BHe⁶⁺ at a bond length of 0.4: bounding the mean distance from the nucleus of charge 5 from both sides by a moment bootstrap

An electron moves around two fixed nuclei on the z axis: A, of charge 5, at z = −0.2, and B, of charge 2, at z = 0.2. The boron nucleus is A, not B. The electron's distances are a from A and b from B. E is the ground-state energy. In atomic units, without the constant Coulomb energy between A and B,
  H = −∇²/2 + V, with V = −5/a − 2/b.
Take it as known from a trial state that E ≤ −17.5588. The trial state's other means are not bounds, however. The task is to bound the mean distance from the nucleus of charge 5 in the exact state, without a basis set.

The configurations are |a − b| ≤ 0.4 ≤ a + b. Let c = (a² + b² − 0.16)/(2ab), the cosine of the angle between the directions to A and B. The lowest state is unique and has no nodes, so it is a function of a and b. With Δ = ∇²,
  |∇a|² = 1, |∇b|² = 1, ∇a·∇b = c, Δa = 2/a, Δb = 2/b.
The quantity to bound is the mean of O = a. In the trial state, which comes from a large variational calculation, this mean is about 0.292 (computed).

Let ψ be the lowest state, ⟨X⟩ the mean of X with weight |ψ|², and g = ∇ ln ψ. For any function f, ⟨f(H − E)⟩ = 0, which after integrating by parts reads
  ⟨f|g|²/2 + f(V − E) − Δf/4⟩ = 0.
For any vector field Y, integrating by parts gives
  ⟨Y·g + div Y/2⟩ = 0,
where div(h∇v) = ∇h·∇v + hΔv. Here Y and ∇f must stay bounded near the charges, have no jumps, and grow at most like a power, so that no boundary term is left. The bootstrap keeps a few of these identities, forgets that they come from a wave function, and allows any probability distribution of the configuration and of g that satisfies them. The bound is the most extreme mean of any allowed distribution. An identity that this distribution already satisfies can't improve it alone. One that it violates may not either, if other distributions tie with it. To prove a bound, add the identities with multipliers, so that f and Y become sums. Completing the square in g gives
  ⟨f(V − E) − Δf/4 + div Y/2 − |Y|²/(2f)⟩ ≤ 0, provided that f ≥ 0.
As f ≥ 0, this stays true with E raised to −17.5588. Call the function in these brackets U. Then if O + U ≥ C everywhere, ⟨O⟩ ≥ C, and if O − U ≤ C everywhere, ⟨O⟩ ≤ C. “Proved” means that this was verified rigorously for all configurations by Bernstein subdivision. Proved bounds are rounded outwards. Limits are for ε → 0⁺, and a vanishing probability can still add to a mean that is large there. The distributions are rounded, so they meet even the kept identities only to within about 3% of their terms.

Each round scans a list of 26 simple identities for single additions, taking each f with its matching Y. It also looks for groups, by adding all the identities up to some degree and, if they gain, dropping the least useful in turn. It sets aside additions that gain too little, are numerically doubtful, or would bring more than 6 new identities or 14 in all. Of the rest it keeps the one with the largest estimate of ln(old gap/new gap)/(n + 1), even if another has a better bound. Here n is the number of identities added, and the gap is to the trial state's mean of O. Any other additions shown are picked afterwards, and only if their bounds are worse and don't nearly tie. The tests on the distributions also come afterwards, and play no part in the choice.

First the lower bound. Start with (1), (2) and (3):
  (1) f = 1: ⟨|g|²⟩/2 − 5⟨1/a⟩ − 2⟨1/b⟩ − E = 0.
  (2) Y = ∇a: ⟨∇a·g⟩ + ⟨1/a⟩ = 0.
  (3) Y = ∇b: ⟨∇b·g⟩ + ⟨1/b⟩ = 0.
With f = 0.0025 and Y = 0.02∇a + 0.005∇b, ⟨O⟩ ≥ 0.092 is proved.

Round 1. Some of the candidate identities:
  (4) f = b: ⟨b|g|²⟩/2 − ⟨1/b⟩/2 − 2 − 5⟨b/a⟩ − E⟨b⟩ = 0.
  (5) f = a: ⟨a|g|²⟩/2 − ⟨1/a⟩/2 − 5 − 2⟨a/b⟩ − E⟨a⟩ = 0.
  (6) Y = b∇a: ⟨b∇a·g⟩ + ⟨b/a⟩ + ⟨c⟩/2 = 0.
  (7) Y = b∇b: ⟨b∇b·g⟩ + 3/2 = 0.
  (8) Y = a∇a: ⟨a∇a·g⟩ + 3/2 = 0.
  (9) Y = a∇b: ⟨a∇b·g⟩ + ⟨a/b⟩ + ⟨c⟩/2 = 0.
  (10) f = b²: ⟨b²|g|²⟩/2 − 3/2 − 5⟨b²/a⟩ − 2⟨b⟩ − E⟨b²⟩ = 0.
  (11) Y = b²∇a: ⟨b²∇a·g⟩ + ⟨b²/a⟩ + ⟨bc⟩ = 0.
  (12) Y = b²∇b: ⟨b²∇b·g⟩ + 2⟨b⟩ = 0.
Adding identities to those kept so far would give (computed):
  (4), (5) and (6): ⟨O⟩ ≥ 0.228
  (4), (6) and (7): ⟨O⟩ ≥ 0.193
  (5), (8) and (9): ⟨O⟩ ≥ 0.174
  (10), (11) and (12): ⟨O⟩ ≥ 0.147
Keep (4), (5) and (6). Leaving one of them out would give, for example (computed):
  (4) and (5) alone: ⟨O⟩ ≥ 0.125
  (4) and (6) alone: ⟨O⟩ ≥ 0.177
With f = 0.0172 − 0.018a + 0.063b and Y = (0.05 + 0.4b)∇a + 0.054∇b, ⟨O⟩ ≥ 0.225 is proved.
The allowed distribution with the smallest ⟨O⟩ is about this one (computed), which no wave function has:
  probability 0.54 at a = 0.185, b = 0.585 (on the axis, on the side of A), with g = −5.6∇a − 1.1∇b
  probability 0.32 at a = 0.117, b = 0.283 (between A and B, on the side of A), with g = −4.96∇a − 1.64∇b
  probability 0.14 at a = 0.48, b = 0.08 (on the axis, on the side of B), with g = −6.03∇a − 3.97∇b
  probability 0.023ε at a = 1/ε + 0.4, b = 1/ε (far away, on the axis, on the side of B), with g = −8.89∇a

Round 2. Some of the candidate identities, tested on this distribution with E = −17.5588:
  (9) as above.
    Here the left side is −1.42 + 1.14 + 0.18 ≈ −0.10.
  (7) as above.
    Here the left side is −2.13 + 1.50 ≈ −0.63.
  (8) as above.
    Here the left side is −1.67 + 1.50 ≈ −0.17.
  (13) f = a²: ⟨a²|g|²⟩/2 − 3/2 − 2⟨a²/b⟩ − 5⟨a⟩ − E⟨a²⟩ = 0.
    Here the left side tends to +∞.
  (14) Y = a²∇a: ⟨a²∇a·g⟩ + 2⟨a⟩ = 0.
    Here the left side tends to −∞.
  (15) Y = a²∇b: ⟨a²∇b·g⟩ + ⟨a²/b⟩ + ⟨ac⟩ = 0.
    Here the left side tends to −∞.
Adding identities to those kept so far would give (computed):
  (9): no gain (meaning under about 1% of what is left to gain)
  (7): ⟨O⟩ ≥ 0.235
  (8): ⟨O⟩ ≥ 0.235
  (13), (14) and (15): ⟨O⟩ ≥ 0.255
Keep (13), (14) and (15). Leaving one of them out would give, for example (computed):
  (13) and (15) alone: ⟨O⟩ ≥ 0.246
  (13) and (14) alone: ⟨O⟩ ≥ 0.238
With f = 0.0373 − 0.041a + 0.039b + 0.009a² and Y = (0.164 + 0.2b − 0.25a²)∇a + (0.038 + 0.2a²)∇b, ⟨O⟩ ≥ 0.253 is proved.
The allowed distribution with the smallest ⟨O⟩ is about this one (computed), which no wave function has:
  probability 0.565 at a = 0.237, b = 0.637 (on the axis, on the side of A), with g = −5.24∇a − 0.93∇b
  probability 0.33 at a = 0.233, b = 0.173 (on the side of B), with g = −5.29∇a − 1.4∇b
  probability 0.072 at a = 0.62, b = 0.22 (on the axis, on the side of B), with g = −4.68∇a − 4.8∇b
  probability 0.033 at a = 0.02, b = 0.42 (on the axis, on the side of A), with g = −4.69∇a − 0.72∇b

Round 3. Some of the candidate identities, tested on this distribution with E = −17.5588:
  (7) as above.
    Here the left side is −2.24 + 1.50 ≈ −0.74.
  (8) as above.
    Here the left side is −1.56 + 1.50 ≈ −0.06.
  (9) as above.
    Here the left side is −0.978 + 0.859 + 0.180 ≈ 0.061.
Adding identities to those kept so far would give (computed):
  (7) and (8): ⟨O⟩ ≥ 0.273
  (8): ⟨O⟩ ≥ 0.256
  (7): ⟨O⟩ ≥ 0.262
  (9): ⟨O⟩ ≥ 0.256
Keep (7) and (8). With f = 0.0711 − 0.114a + 0.057b + 0.022a² and Y = (0.253 − 0.4a + 0.4b + 0.04a²)∇a + (0.095 − 0.05b − 0.04a²)∇b, ⟨O⟩ ≥ 0.272 is proved.
The allowed distribution with the smallest ⟨O⟩ is about this one (computed), which no wave function has:
  probability 0.632 at a = 0.197, b = 0.407 (on the side of A), with g = −4.66∇a − ∇b
  probability 0.28 at a = 0.413, b = 0.577 (on the side of A), with g = −5.36∇a − 0.98∇b
  probability 0.046 at a = 0.35, b = 0.05 (between A and B, on the side of B), with g = −3.75∇a − 2.38∇b
  probability 0.023 at a = 0.02, b = 0.42 (on the axis, on the side of A), with g = −4.45∇a − 0.8∇b
  probability 0.019 at a = 0.8, b = 0.4 (on the axis, on the side of B), with g = −7.07∇a − 2.94∇b

Round 4. Some of the candidate identities, tested on this distribution with E = −17.5588:
  (9) as above.
    Here the left side is −0.978 + 0.867 + 0.187 ≈ 0.076.
  (16) f = ab: ⟨ab|g|²⟩/2 − ⟨a/b⟩/2 − ⟨b/a⟩/2 − 2⟨a⟩ − 5⟨b⟩ − ⟨c⟩/2 − E⟨ab⟩ = 0.
    Here the left side is 2.19 − 0.43 − 1.10 − 0.54 − 2.19 − 0.19 + 2.19 ≈ −0.07.
  (17) Y = ab∇a: ⟨ab∇a·g⟩ + 3⟨b⟩/2 + ⟨ac⟩/2 = 0.
    Here the left side is −0.718 + 0.658 + 0.059 ≈ −0.001.
  (18) Y = ab∇b: ⟨ab∇b·g⟩ + 3⟨a⟩/2 + ⟨bc⟩/2 = 0.
    Here the left side is −0.500 + 0.408 + 0.101 ≈ 0.009.
  (10) as above.
    Here the left side is 3.27 − 1.50 − 4.82 − 0.88 + 3.60 ≈ −0.33.
  (12) as above.
    Here the left side is −0.743 + 0.877 ≈ 0.134.
  (11) as above.
    Here the left side is −1.13 + 0.96 + 0.20 ≈ 0.03.
Adding identities to those kept so far would give (computed):
  (9): ⟨O⟩ ≥ 0.2758
  (16), (17) and (18): ⟨O⟩ ≥ 0.2740
  (10), (11) and (12): ⟨O⟩ ≥ 0.2799
Keep (10), (11) and (12). Leaving one of them out would give, for example (computed):
  (10) and (12) alone: ⟨O⟩ ≥ 0.2772
  (10) and (11) alone: ⟨O⟩ ≥ 0.2747
With f = 0.10628 − 0.1333a + 0.0506b + 0.028a² − 0.007b² and Y = (0.363 − 0.5a + 0.59b + 0.1a² − 0.24b²)∇a + (0.15 − 0.21b − 0.04a² + 0.13b²)∇b, ⟨O⟩ ≥ 0.2795 is proved.

Now the upper bound. Start with (1), (2) and (3).
No bound is found with these alone, so the search first adds (5) and (9).
With f = 0.001 + 0.0666a and Y = 0.058∇a + (0.15a − 0.004)∇b, ⟨O⟩ ≤ 0.36 is proved.
The allowed distribution with the largest ⟨O⟩ is about this one (computed), which no wave function has:
  probability 0.87 at a = 0.23, b = 0.63 (on the axis, on the side of A), with g = −3.55∇a − 1.87∇b
  probability 0.13 at a = 0.06, b = 0.34 (between A and B, on the side of A), with g = −11.6∇a − ∇b
  probability 1.5ε at a = 0.4 + ε, b = ε (at B), with g = −2.1∇a − 2.03∇b
  probability 0.15ε at a = 1/ε + 0.4, b = 1/ε (far away, on the axis, on the side of B), with g = −2.25∇b

Round 1. Some of the candidate identities, tested on this distribution with E = −17.5588:
  (13) as above.
    Here the left side tends to +∞.
  (15) as above.
    Here the left side tends to −∞.
  (14) as above.
    Here the left side tends to −∞.
  (16) as above.
    Here the left side tends to +∞.
  (17) as above.
    Here the left side tends to −∞.
  (18) as above.
    Here the left side tends to −∞.
Adding identities to those kept so far would give (computed):
  (13), (14) and (15): ⟨O⟩ ≤ 0.317
  (16), (17) and (18): ⟨O⟩ ≤ 0.334
Keep (13), (14) and (15). Leaving one of them out would give, for example (computed):
  (13) and (15) alone: ⟨O⟩ ≤ 0.336
  (13) and (14) alone: ⟨O⟩ ≤ 0.346
With f = 0.0009 + 0.012a + 0.135a² and Y = (0.011 + 0.5a²)∇a + (0.004 + 0.007a + 0.3a²)∇b, ⟨O⟩ ≤ 0.318 is proved.
The allowed distribution with the largest ⟨O⟩ is about this one (computed), which no wave function has:
  probability 0.685 at a = 0.384, b = 0.784 (on the axis, on the side of A), with g = −3.33∇a − 2∇b
  probability 0.28 at a = 0.19, b = 0.21 (between A and B, on the side of A), with g = −3.61∇a − 2.01∇b
  probability 0.035 at a = 0.028, b = 0.428 (on the axis, on the side of A), with g = −8.49∇a − 3.3∇b
  probability 1.3ε at a = 0.4 + ε, b = ε (at B), with g = −3.33∇a − 2.01∇b
  probability 0.012ε² at a = 1/ε, b = 1/ε + 0.4 (far away, on the axis, on the side of A), with g = −3.7∇a − 2.22∇b

Round 2. Some of the candidate identities, tested on this distribution with E = −17.5588:
  (6) as above.
    Here the left side is −3.13 + 2.24 + 0.22 ≈ −0.67.
  (10) as above.
    Here the left side is 6.65 − 1.50 − 6.95 − 1.22 + 7.93 ≈ 4.91.
  (11) as above.
    Here the left side is −2.41 + 1.39 + 0.49 ≈ −0.53.
  (12) as above.
    Here the left side is −2.37 + 1.22 ≈ −1.15.
  (16) as above.
    Here the left side is 3.18 − 0.56 − 1.12 − 0.63 − 3.05 − 0.22 + 4.04 ≈ 1.64.
  (17) as above.
    Here the left side is −1.19 + 0.92 + 0.11 ≈ −0.16.
  (18) as above.
    Here the left side is −1.16 + 0.48 + 0.25 ≈ −0.43.
  (4) as above.
    Here the left side is 8.7 − 1.8 − 2.0 − 11.2 + 10.7 ≈ 4.4.
  (7) as above.
    Here the left side is −2.94 + 1.50 ≈ −1.44.
Adding identities to those kept so far would give (computed):
  (6): ⟨O⟩ ≤ 0.3103
  (10), (11) and (12): ⟨O⟩ ≤ 0.3067
  (16), (17) and (18): ⟨O⟩ ≤ 0.2997
  (4), (6) and (7): ⟨O⟩ ≤ 0.3058
  (7): ⟨O⟩ ≤ 0.3097
Keep (16), (17) and (18). Leaving one of them out would give, for example (computed):
  (16) and (18) alone: ⟨O⟩ ≤ 0.3068
  (16) and (17) alone: ⟨O⟩ ≤ 0.3073
With f = 0.03557 + 0.0524a + 0.047a² + 0.028ab and Y = (0.2106 + 0.006a² + 0.4ab)∇a + (0.0127 + 0.216a + 0.22a² − 0.2ab)∇b, ⟨O⟩ ≤ 0.3001 is proved.
The allowed distribution with the largest ⟨O⟩ is about this one (computed), which no wave function has:
  probability 0.462 at a = 0.34, b = 0.52 (on the side of A), with g = −4.42∇a − 1.2∇b
  probability 0.22 at a = 0.175, b = 0.225 (between A and B, on the side of A), with g = −4.79∇a − ∇b
  probability 0.17 at a = 0.08, b = 0.48 (on the axis, on the side of A), with g = −5.49∇a − 0.58∇b
  probability 0.11 at a = 0.57, b = 0.21 (on the side of B), with g = −3.1∇a − 2.18∇b
  probability 0.035 at a = 0.77, b = 1.17 (on the axis, on the side of A), with g = −4.45∇a − ∇b
  probability 0.003 at a = 0.35, b = 0.05 (between A and B, on the side of B), with g = −3.63∇a − 1.86∇b

Round 3. Some of the candidate identities, tested on this distribution with E = −17.5588:
  (8) as above.
    Here the left side is −1.51 + 1.50 ≈ −0.01.
  (6) as above.
    Here the left side is −2.27 + 2.10 + 0.19 ≈ 0.02.
  (4) as above.
    Here the left side is 6.1 − 1.4 − 2.0 − 10.5 + 7.6 ≈ −0.2.
  (7) as above.
    Here the left side is −1.61 + 1.50 ≈ −0.11.
  (19) f = ab²: ⟨ab²|g|²⟩/2 − 3⟨a⟩/2 − ⟨b²/a⟩/2 − 2⟨ab⟩ − 5⟨b²⟩ − ⟨bc⟩ − E⟨ab²⟩ = 0.
    Here the left side is 1.25 − 0.45 − 0.50 − 0.28 − 1.14 − 0.25 + 1.53 ≈ 0.16.
  (20) Y = a³∇a: ⟨a³∇a·g⟩ + 5⟨a²⟩/2 = 0.
    Here the left side is −0.288 + 0.295 ≈ 0.007.
  (21) Y = a³∇b: ⟨a³∇b·g⟩ + ⟨a³/b⟩ + 3⟨a²c⟩/2 = 0.
    Here the left side is −0.256 + 0.154 + 0.120 ≈ 0.018.
Adding identities to those kept so far would give (computed):
  (8): no gain
  (6): ⟨O⟩ ≤ 0.2996
  (4), (6) and (7): ⟨O⟩ ≤ 0.2987
  (7): ⟨O⟩ ≤ 0.2995
  (19), (20) and (21): ⟨O⟩ ≤ 0.2978
Keep (19), (20) and (21). Leaving one of them out would give, for example (computed):
  (19) and (20) alone: ⟨O⟩ ≤ 0.2995
  (19) and (21) alone: ⟨O⟩ ≤ 0.2993
With f = 0.01368 + 0.0302a + 0.1043a² + 0.019ab + 0.002ab² and Y = (0.089 + 0.51a² + 0.2ab − 0.29a³)∇a + (0.0041 + 0.12a + 0.11a² − 0.09ab + 0.3a³)∇b, ⟨O⟩ ≤ 0.2981 is proved.

Together, 0.2795 ≤ ⟨O⟩ ≤ 0.2981.